Spectral gap of a quantum graph with twelve vertices and 17 wires

The wires are AB, DF, DG, EG, FH, IL of length 1; AC, AD, BH, BJ, EI, FK of length 2; CD, CH, DE, EH, GI of length 4. The Hamiltonian is −d²/dx², with ψ continuous and outgoing slopes that add up to zero at each vertex, so λ₁ = 0. Bound the gap λ₂. How far does it rise when two vertices are merged?

Bounds are rounded outwards (lower ones down, upper ones up). Percentages and ratios come from the printed bounds.

Cutting BJ, FK or IL disconnects the graph, so rearrangement compares it only with an interval of the same length 38 (Nicaise): λ₂ ≥ π²/1444 ≥ 0.00683.

From above, take ψ linear on each wire, with A = −5, B = −6, C = −6, D = 0, E = 6, F = −2, G = 5, H = −3, I = 11, J = −8, K = −3, L = 12.

wire | ℓ | ∫ψ′² | ∫ψ | ∫ψ²
AB | 1 | 1 | −11/2 | 91/3
AC | 2 | 1/2 | −11 | 182/3
AD | 2 | 25/2 | −5 | 50/3
BH | 2 | 9/2 | −9 | 42
BJ | 2 | 2 | −14 | 296/3
CD | 4 | 9 | −12 | 48
CH | 4 | 9/4 | −18 | 84
DE | 4 | 9 | 12 | 48
DF | 1 | 4 | −1 | 4/3
DG | 1 | 25 | 5/2 | 25/3
EG | 1 | 1 | 11/2 | 91/3
EH | 4 | 81/4 | 6 | 36
EI | 2 | 25/2 | 17 | 446/3
FH | 1 | 1 | −5/2 | 19/3
FK | 2 | 1/2 | −5 | 38/3
GI | 4 | 9 | 32 | 268
IL | 1 | 1 | 23/2 | 397/3
all | 38 | 115 | 7/2 | 3217/3

With its mean removed, λ₂ ≤ 115/(3217/3 − (7/2)²/38) = 52440/488837 ≤ 0.1073.

On all such functions, ∫ψ′² − 0.105∫ψ² has the diagonal (1.825, 1.825, 0.65, 2.58, 1.615, 2.36, 2.04, 1.615, 1.505, 0.43, 0.43, 0.965) and the off-diagonals −1.0175 for ℓ = 1, −0.535 for ℓ = 2 and −0.32 for ℓ = 4. Of its pivots 1.83, 1.26, 0.422, 1.64, 1.55, 1.70, 0.096, −24.1, 1.31, 0.288, 0.346, 0.013, one is negative, so these functions' gap exceeds 0.105. The rest of a general ψ vanishes at the vertices, adds its energy without a cross term, and costs at least π²/16. By Cauchy–Schwarz, 1/λ₂ ≤ 1/0.105 + 16/π², so λ₂ ≥ 0.08972. Dividing the wires into equal elements, the same two arguments give:

length | nodes | lower | upper | width/upper | time
1 | 33 | 0.0988 | 0.0999 | 1.1% | 2 ms
1/2 | 71 | 0.09903 | 0.09929 | 0.26% | 3 ms
1/4 | 147 | 0.099066 | 0.099129 | 0.064% | 10 ms
1/8 | 299 | 0.099075 | 0.099091 | 0.016% | 70 ms

On a wire of length ℓ, a solution of energy k² is fixed by its end values, which allows an exact count. The number of levels below k² is Σ⌊kℓ/π⌋ plus the number of negative Gaussian pivots of the vertex matrix with diagonal Σ cot kℓ and off-diagonals −1/sin kℓ.

Here every kℓ is below π, so only the pivots count.

k | pivots, A to L | count
0.31476 | 5.82, 4.02, 1.30, 5.04, 4.87, 5.35, −0.0056, 4754, 4.08, 0.895, 1.10, 0.00012 | 1
0.31477 | 5.82, 4.02, 1.30, 5.04, 4.87, 5.35, −0.0063, 4248, 4.08, 0.895, 1.10, −7.0×10⁻⁵ | 2

The count alone gives 0.0990738 ≤ λ₂ ≤ 0.0990802, and its lower bound is 15 times the first one. The elements' best lower bound is sharper, so in all 0.099075 ≤ λ₂ ≤ 0.0990802.

Merging is one constraint, so the new gap lies between λ₂ and λ₃. The same count gives λ₃ ≤ 0.2574, and is repeated for eight of the 66 pairs, starting where the trial ψ differs most.

merged | trial ψ at its vertices | new λ₂ ≥ | new λ₂ ≤ | change of midpoint
J with L | −8, 12 | 0.15342 | 0.15343 | +55%
K with L | −3, 12 | 0.12555 | 0.12556 | +27%
D with L | 0, 12 | 0.13720 | 0.13721 | +38%
E with F | 6, −2 | 0.13597 | 0.13598 | +37%
F with J | −2, −8 | 0.10399 | 0.10400 | +5.0%
A with F | −5, −2 | 0.10346 | 0.10347 | +4.4%
A with K | −5, −3 | 0.10029 | 0.10030 | +1.2%
I with L | 11, 12 | 0.099327 | 0.099328 | +0.25%

Among these, the largest rise is 55%, for J with L.